Bound states of a waveguide link with two leads

· · · · · · A B ·
· · · · C D E F G
← H · I J K L · ·
· M N O P Q R S ·
· ↓ · · T U · · ·

The lettered columns are 4, 4, 4, 4, 4, 3, 3 and 3 wide, and the rows, from the top, 5, 5, 4, 4 and 3 high. Each arrow continues its row or column to infinity. With hard walls, bound the eigenvalues λₙ of −∇² below the continuum.

Bounds are rounded outwards (lower ones down, upper ones up). Gaps and binding energies come from the printed numbers.

The leads are 4 wide, so the continuum's edge is π²/16 = 0.6168503. Hersch's method gives each shared border its own number p, and adds p∫ψ² over that border to the energy on one side and −p∫ψ² on the other, which changes nothing in total. Each piece then separates into intervals with these Robin coefficients at their ends (∞ at walls), and λ₁ is at least the lowest piece's level. The table gives each interval's two coefficients and its ground state, with rounded constants and coordinates measured within the piece, and adds up the exact levels, each rounded down.

piece | x ends: ground state | y ends: ground state | level ≥
A | (∞, 0.09): sin(0.575x) | (−0.49, ∞): sinh(0.482(5−y)) | 0.330 − 0.233 = 0.097
B | (−0.09, ∞): sin(0.459(3−x)) | (−0.36, ∞): sinh(0.336(5−y)) | 0.210 − 0.113 = 0.097
C | (∞, −0.07): sin(0.342x) | (−0.23, ∞): sinh(0.136(5−y)) | 0.117 − 0.019 = 0.098
D | (0.07, 0.11): cos(0.205x − 0.33) | (−0.1, ∞): sin(0.233(5−y)) | 0.042 + 0.054 = 0.096
E | (−0.11, 0.35): sin(0.183(3−x) + 0.48) | (0.03, 0.49): sin(0.246(5−y) + 0.46) | 0.033 + 0.060 = 0.093
F | (−0.35, 0.59): sinh(0.321(3−x) + 0.61) | (∞, 0.36): sin(0.449y) | −0.104 + 0.201 = 0.097
G | (−0.59, ∞): sinh(0.547(3−x)) | (∞, ∞): sin(πy/5) | −0.300 + 0.394 = 0.094
H | (0.72, ∞): sin(0.610(4−x)) | (−0.54, ∞): sinh(0.524(4−y)) | 0.371 − 0.275 = 0.096
I | (∞, −0.32): sinh(0.236x) | (−0.01, ∞): sin(0.386(4−y)) | −0.056 + 0.149 = 0.093
J | (0.32, −0.04): sin(0.203x + 0.56) | (0.04, 0.23): cos(0.235y − 0.17) | 0.041 + 0.055 = 0.096
K | (0.04, 0.22): cos(0.232x − 0.17) | (0.07, 0.1): cos(0.200y − 0.34) | 0.053 + 0.040 = 0.093
L | (−0.22, ∞): sin(0.325(3−x)) | (−0.01, −0.03): cosh(0.101y − 0.099) | 0.105 − 0.011 = 0.094
M | (∞, −0.39): sinh(0.343x) | (0.72, 0.54): sin(0.465y + 0.57) | −0.118 + 0.215 = 0.097
N | (0.39, −0.72): cosh(0.721x + 0.61) | (∞, ∞): sin(πy/4) | −0.521 + 0.616 = 0.095
O | (0.72, −0.28): sinh(0.243x + 0.35) | (∞, 0.01): sin(0.399y) | −0.059 + 0.159 = 0.100
P | (0.28, −0.01): cos(0.217x − 0.91) | (0.39, −0.04): sin(0.219y + 0.51) | 0.046 + 0.048 = 0.094
Q | (0.01, 0.31): cos(0.239x − 0.042) | (0.39, −0.07): sin(0.191y + 0.46) | 0.057 + 0.036 = 0.093
R | (−0.31, 0.74): sinh(0.247(3−x) + 0.35) | (∞, 0.01): sin(0.399y) | −0.061 + 0.159 = 0.098
S | (−0.74, ∞): sinh(0.721(3−x)) | (∞, ∞): sin(πy/4) | −0.520 + 0.616 = 0.096
T | (∞, 0): sin(πx/8) | (∞, −0.39): sinh(0.242y) | 0.154 − 0.059 = 0.095
U | (0, ∞): cos(πx/8) | (∞, −0.39): sinh(0.242y) | 0.154 − 0.059 = 0.095

The leads at H and M, with p = −0.72, have π²/16 − 0.72² ≥ 0.098. So λ₁ ≥ 0.093.

Cutting off a lead 1.5 widths down with a Robin wall of coefficient κ leaves a tail that costs at least its threshold minus κ². So λₙ is at least the smaller of that and the cut region's n-th level, which finite elements bound by Lehmann–Goerisch. The same functions, with tails that decay at the rate κ, give upper bounds. Binding is the edge minus the upper bound.

n | κ | lower | upper | binding/edge | gap/binding
1 | 0.7166 | 0.103197 | 0.103198 | 83.3% | 0.00019%
2 | 0.6375 | 0.210260 | 0.210264 | 65.9% | 0.00098%
3 | 0.579 | 0.281538 | 0.281541 | 54.4% | 0.00089%
4 | 0.5669 | 0.295316 | 0.295320 | 52.1% | 0.0012%
5 | 0.4474 | 0.416554 | 0.416557 | 32.5% | 0.0015%
6 | 0.4195 | 0.440750 | 0.440756 | 28.5% | 0.0034%
7 | 0.3721 | 0.478318 | 0.478348 | 22.5% | 0.022%
8 | 0.3028 | 0.525107 | 0.525119 | 14.9% | 0.013%
9 | 0.1938 | 0.579242 | 0.579254 | 6.09% | 0.032%

Neumann cuts 0.5 widths down the leads leave level 10 at or above 0.6170, so exactly nine levels lie below the edge. The maps give the trial probabilities in percent (uncertified), with the sign of ψ, or ± where both signs matter.

n = 1, with under 1% in the leads:
 ·  ·  ·  ·  · <1 <1  ·
 ·  ·  ·  4 10  3 <1 <1
<1  ·  2 18 25  4  ·  ·
<1 <1  2 13 15  2 <1  ·
 ·  ·  ·  1  1  ·  ·  ·

n = 2, with under 1% in the leads (rounding makes the sum 101%):
  ·   ·   ·   ·   ·  +2  +2   ·
  ·   ·   ·  +3 +20 +18  +6  <1
 <1   ·  −3  −5  +7  +4   ·   ·
 <1  <1  −4 −17  −6  <1  <1   ·
  ·   ·   ·  −2  −2   ·   ·   ·

n = 3, with under 1% in the leads:
  ·   ·   ·   ·   ·  <1  <1   ·
  ·   ·   ·  −6  −3  <1  <1  <1
 <1   · −10 −16  ±8  +6   ·   ·
 <1  <1  −9  ±6 +23  +9  <1   ·
  ·   ·   ·  +1  +3   ·   ·   ·

n = 4, with under 1% in the leads:
  ·   ·   ·   ·   ·  +9  +9   ·
  ·   ·   ·  −6  ±5 +20 +23  +2
 <1   ·  +1  ±4  −6  <1   ·   ·
 <1  <1  +3  +7  +2  <1  <1   ·
  ·   ·   ·  +2  +1   ·   ·   ·

n = 5, with under 1% in the leads:
  ·   ·   ·   ·   ·  <1  <1   ·
  ·   ·   · −10  −8  ±1  <1  <1
 <1   ·  +9  ±3  +8 +10   ·   ·
 <1  +1 +11 ±10  ±9  +6  <1   ·
  ·   ·   ·  −7  −7   ·   ·   ·

n = 6, with under 1% in the leads:
  ·   ·   ·   ·   ·  −6  −8   ·
  ·   ·   ·  −2 +15  ±9  −6  −1
 <1   ·  ±1 −14  ±8  +3   ·   ·
 +1  +1  +8  ±8  ±3  <1  <1   ·
  ·   ·   ·  +4  +2   ·   ·   ·

n = 7, with 12% in the leads (rounding makes the sum 96%):
  ·   ·   ·   ·   ·  <1  <1   ·
  ·   ·   ·  +1  <1  <1  <1  <1
+19   ·  <1  <1  <1  <1   ·   ·
+52 +12  <1  <1  <1  <1  <1   ·
  ·   ·   ·  <1  <1   ·   ·   ·

n = 8, with under 1% in the leads:
  ·   ·   ·   ·   ·  +2  +2   ·
  ·   ·   · +17  ±7  −3  <1  <1
 −1   ·  +4  ±7  −9  ±3   ·   ·
 −1  +1  +7  −5 ±11 +16  +2   ·
  ·   ·   ·  <1  +2   ·   ·   ·

n = 9, with under 1% in the leads:
  ·   ·   ·   ·   · +25 +21   ·
  ·   ·   ·  −2  +1  ±5 −24 −12
 <1   ·  −1  −2  +3  <1   ·   ·
 <1  <1  +1  +1  −1  −1  <1   ·
  ·   ·   ·  <1  <1   ·   ·   ·